Does a four-body molecule of mass ratio 15 lie below its two atoms?

In the 3D continuum and in atomic units, two particles of mass 15 and charge 1 and two of mass 1 and charge −1 interact by Coulomb forces alone. No exchange symmetry is imposed. Bound E, the bottom of the spectrum at zero total momentum.

Final and intermediate bounds are rounded outwards (lower ones down, upper ones up), with their coefficients rounded in the safe direction. Gaps come from the printed bounds.

1. Hylleraas and Ore's state. Call the positive particles 3 and 4, a distance R apart. Take ψ = φ + χ, with φ = exp(−(7r₁₃ + 2r₁₄ + 7r₂₄ + 2r₂₃)/2) and χ the same with 1 and 2 swapped. ψ is also unchanged by swapping 3 with 4, or (1, 2) with (3, 4). So the two repulsions, the four attractions and the four ⟨p²⟩ are each equal, and χ² counts as φ². At fixed R the integrals over 1 and 2 factor into convolutions, here divided by 4π.
For φ², in units of 2/91125, e^(−7r) with e^(−2r) gives f = −(56/R − 315)e^(−2R) + (56/R + 90)e^(−7R). A factor 1/r on the first gives g = −(90/R − 2025/2)e^(−2R) + (90/R)e^(−7R) and one on the second gives h = (315/R)e^(−2R) − (315/R + 2025/2)e^(−7R).
The norm is ∫f²R² ≈ 1730.891, each repulsion is ∫f²R = 1288025/784 + 3136·ln(81/56) ≈ 2800.379, and the attractions are ∫fgR² ≈ 6392.498 and ∫fhR² ≈ 2901.216. By parts, each p² gives (7∫fgR² + 2∫fhR²)/2 ≈ 25275.0.
For φχ, in units of 1/1458, e^(−9r/2) with e^(−9r/2) gives f = (4 + 18R + 27R²)e^(−9R/2). A factor 1/r on the first gives g = (18 + 81R)e^(−9R/2).
The norm is ∫f²R² = 176/243, each repulsion is ∫f²R = 400/243, and the attractions are ∫fgR² = 56/27. With θ the angle at 1, ∇₁φ·∇₁χ = (7 + (53/4)·cos θ)φχ, and by parts 1 + cos θ averages like 4/(9r₁₃). So each p² gives (53/9)∫fgR² − (25/4)∫f²R² = 1868/243.
Adding them with the weights 1 and (125/4)², the squared ratio of their units, ⟨pᵢ²⟩ ≤ 13.4453 for all four, and the four attractions less the two repulsions are at least 7.33062. As Σ 1/(2mᵢ) = 16/15, the best dilation gives E ≤ −7.33062²/(4·(16/15)·13.4453) ≤ −0.9367. Two separate atoms do better: E ≤ −15/16 = −0.9375.

2. Equal shares. Drop the repulsions, and let each particle split its kinetic energy equally among its attractive pairs. Each of the 4 pairs is a hydrogen atom, ak² − 1/r ≥ −1/(4a), where k is conjugate to r and a = 1/60 + 1/4 = 4/15. So E ≥ −4/(4·(4/15)) = −3.75.

3. Tuned shares. Write the momenta as Q/2 + uᵢ for the positive particles and −Q/2 + vⱼ for the negative ones, where Σ uᵢ = Σ vⱼ = 0. Let S = Σ uᵢ² and S′ = Σ vⱼ². The commutators of rᵢⱼ with uᵢ, −vⱼ and Q are 1/2, 1/2 and 1 times the canonical one. The kinetic energy is S/30 + S′/2 + 4Q²/15. Since (1/2)·0.225 + (1/2)·0.873 + 0.451 = 1, k = 0.225uᵢ − 0.873vⱼ + 0.451Q is conjugate to rᵢⱼ, and Σ k² ≤ 0.10125S + 1.5243S′ + 0.81361Q². With a = 0.327, aΣ k² is at most the kinetic energy, term by term, so E ≥ −4/(4·0.327) = −1000/327 ≥ −3.0582.

4. Onsager's argument. Split 1/r = w + s with s = δ/(e^(δr) − 1). At wavenumber cδ, w's Fourier transform is proportional to 1/c² − Σ 2n/(n² + c²)², which is positive (Mathieu). So Σ qᵢqⱼw ≥ 0 with i = j included, and w(0) = δ/2. The w terms of all pairs are at least −(2 + 2)δ/4. Of the s terms keep only the attractions, with the last step's a and Hulthén's ak² − s ≥ −(1 − aδ)²/(4a):
E ≥ −4(1 − 0.327δ)²/(4·0.327) − δ ≥ −3.0582 + δ − 0.327δ². At δ = 1.5, E ≥ −2.2940.

Result: −2.2940 ≤ E ≤ −0.9375. Relative to the binding of two separate atoms, 15/16, the gaps are 300% (equal shares), 226% (tuned shares) and 145% (Onsager). Two separate atoms of reduced mass 15/16 have the energy −15/16. With exponents in the ratio 7 : 2 the trial state stays above that, so it proves no binding, and says nothing against it either. Both energies scale with the reduced mass, so that holds at every mass ratio.